Vibrational levels v = 0 to 9 of ¹²³Sb⁷⁸Se

The ²Π state of ¹²³Sb⁷⁸Se, not rotating and with electron spin ignored, is modelled in cm⁻¹ on the whole line by

H = −0.905 d²/dx² + V, V = 28240y² + 2100y³ − 1400y⁴ − 2200y⁵ + 1400y⁶, y = 1 − e⁻ˣ < 1.

Here x = 1.6(r − 2.371) for a bond length r in Å, and the reduced mass 47.686 u gives the kinetic coefficient K = 0.905. V was fitted to CCSD(T)/def2-TZVPP energies from 2.15 to 2.65 Å (rms error 0.6 cm⁻¹ about its unrounded minimum) and made to keep a single well outside that range; the rounded numbers define H.

Enclose the eigenvalues E₀ < … < E₉. Could a single Morse curve have these 10 levels? All claims are about this model, not about experiment.

Bounds, including derived ones and any figure marked "at least", are rounded outwards (lower ones down, upper ones up). Unless stated otherwise, widths and differences come from the printed numbers.

A lower bound on E₉ from a trial function needs one on E₁₀ first. The Morse curve M = 27590(y + 0.005)² − 22 lies under V, since V − M ≈ 21.31 − 275.9y + 650y² + 2100y³ − 1400y⁴ − 2200y⁵ + 1400y⁶ is never negative for y ≤ 1 (Sturm's theorem). Its levels, 317.6115(v + ½) − 0.905(v + ½)² − 22, are lower bounds by the min–max principle: E₀ ≥ 136.5, E₁ ≥ 452.3, E₂ ≥ 766.3, E₃ ≥ 1078.5, E₄ ≥ 1388.9, E₅ ≥ 1697.4, E₆ ≥ 2004.2, E₇ ≥ 2309.1, E₈ ≥ 2612.3, E₉ ≥ 2913.6 and E₁₀ ≥ 3213.1.

As trial functions take φ_v = exp(−(176.3 − v)x − 176.4e⁻ˣ) L_v^(352.6 − 2v)(352.8e⁻ˣ), with L a Laguerre polynomial. They are the eigenfunctions of a Morse curve close to 28161(y + 0.00227)², and their mean energies ε and variances σ² are rational. Kato's inequalities, ε − σ²/(β − ε) ≤ E_v ≤ ε + σ²/(ε − α) for E_(v−1) ≤ α < ε < β ≤ E_(v+1), pass each level's best bound so far to its neighbour. Going down, the first step is 2957.976 − 151.8/(3213.1 − 2957.976) for E₉. Going up from E₀ ≤ 159.73, the first step is 477.640 + 84.81/317.91 for E₁.

v | ε | σ² | lower | upper
0 | 159.729 | 35.02 | 159.61 | 159.73
1 | 477.640 | 84.81 | 477.37 | 477.91
2 | 793.809 | 101.8 | 793.48 | 794.14
3 | 1108.232 | 98.22 | 1107.91 | 1108.55
4 | 1420.907 | 84.72 | 1420.63 | 1421.18
5 | 1731.832 | 70.62 | 1731.60 | 1732.06
6 | 2041.004 | 63.95 | 2040.79 | 2041.22
7 | 2348.420 | 71.56 | 2348.18 | 2348.66
8 | 2654.078 | 99.24 | 2653.75 | 2654.41
9 | 2957.976 | 151.8 | 2957.38 | 2958.48

Lehmann's method uses all functions at once: if (H − λ)(H − 3213.1) is negative on a j-dimensional space, at least j levels lie between λ and 3213.1, and as at most 10 lie below that, E_(10−j) > λ. Take exp(−(167.3 + k)x − 176.4e⁻ˣ) for k = 0, …, N − 1, which span φ₀ to φ₉ at N = 10. With Ritz values from above, the widths for some of the levels, in parts per million of the fundamental (318.0 cm⁻¹), are as follows. The first row is the table above, and the others are taken before rounding. Only the first row's time includes optimizing the exponents.

functions | E₀ | E₁ | E₄ | E₇ | E₈ | E₉ | time
one each | 380 | 1700 | 1700 | 1500 | 2100 | 3500 | 0.97 s
N = 10 | <0.001 | <0.001 | 0.052 | 180 | 390 | 1400 | 10 ms
N = 14 | <0.001 | <0.001 | <0.001 | 0.0010 | 0.012 | 1.0 | 10 ms
N = 18 | <0.001 | <0.001 | <0.001 | <0.001 | <0.001 | <0.001 | 20 ms

For v = 3, 4, 5 and 6, ε is provably below E_v (by up to 0.026), so the mean alone would have been a false upper bound. The best of these enclosures for ¹²³Sb⁷⁸Se, rounded outwards, are:

v | E_v | E_v − 2E_(v−1) + E_(v−2)
0 | [159.62054, 159.62055] | –
1 | [477.59291, 477.59292] | –
2 | [793.80293, 793.80294] | [−1.76237, −1.76233]
3 | [1108.24998, 1108.24999] | [−1.76299, −1.76295]
4 | [1420.93333, 1420.93334] | [−1.76372, −1.76368]
5 | [1731.85220, 1731.85221] | [−1.76450, −1.76446]
6 | [2041.00577, 2041.00578] | [−1.76532, −1.76528]
7 | [2348.39315, 2348.39316] | [−1.76621, −1.76617]
8 | [2654.01338, 2654.01339] | [−1.76717, −1.76713]
9 | [2957.86547, 2957.86548] | [−1.76816, −1.76812]

A Morse spectrum has equal second differences, so these levels are not one. Extrapolating it from the lowest three gives 36E₂ − 63E₁ + 28E₀ for v = 9. That lies in [2957.9266, 2957.9280], and is too high by at least 0.061 cm⁻¹.

Gaps and ratios use the printed bounds unless stated. Intermediate decimals and uncertified values are each rounded from full precision.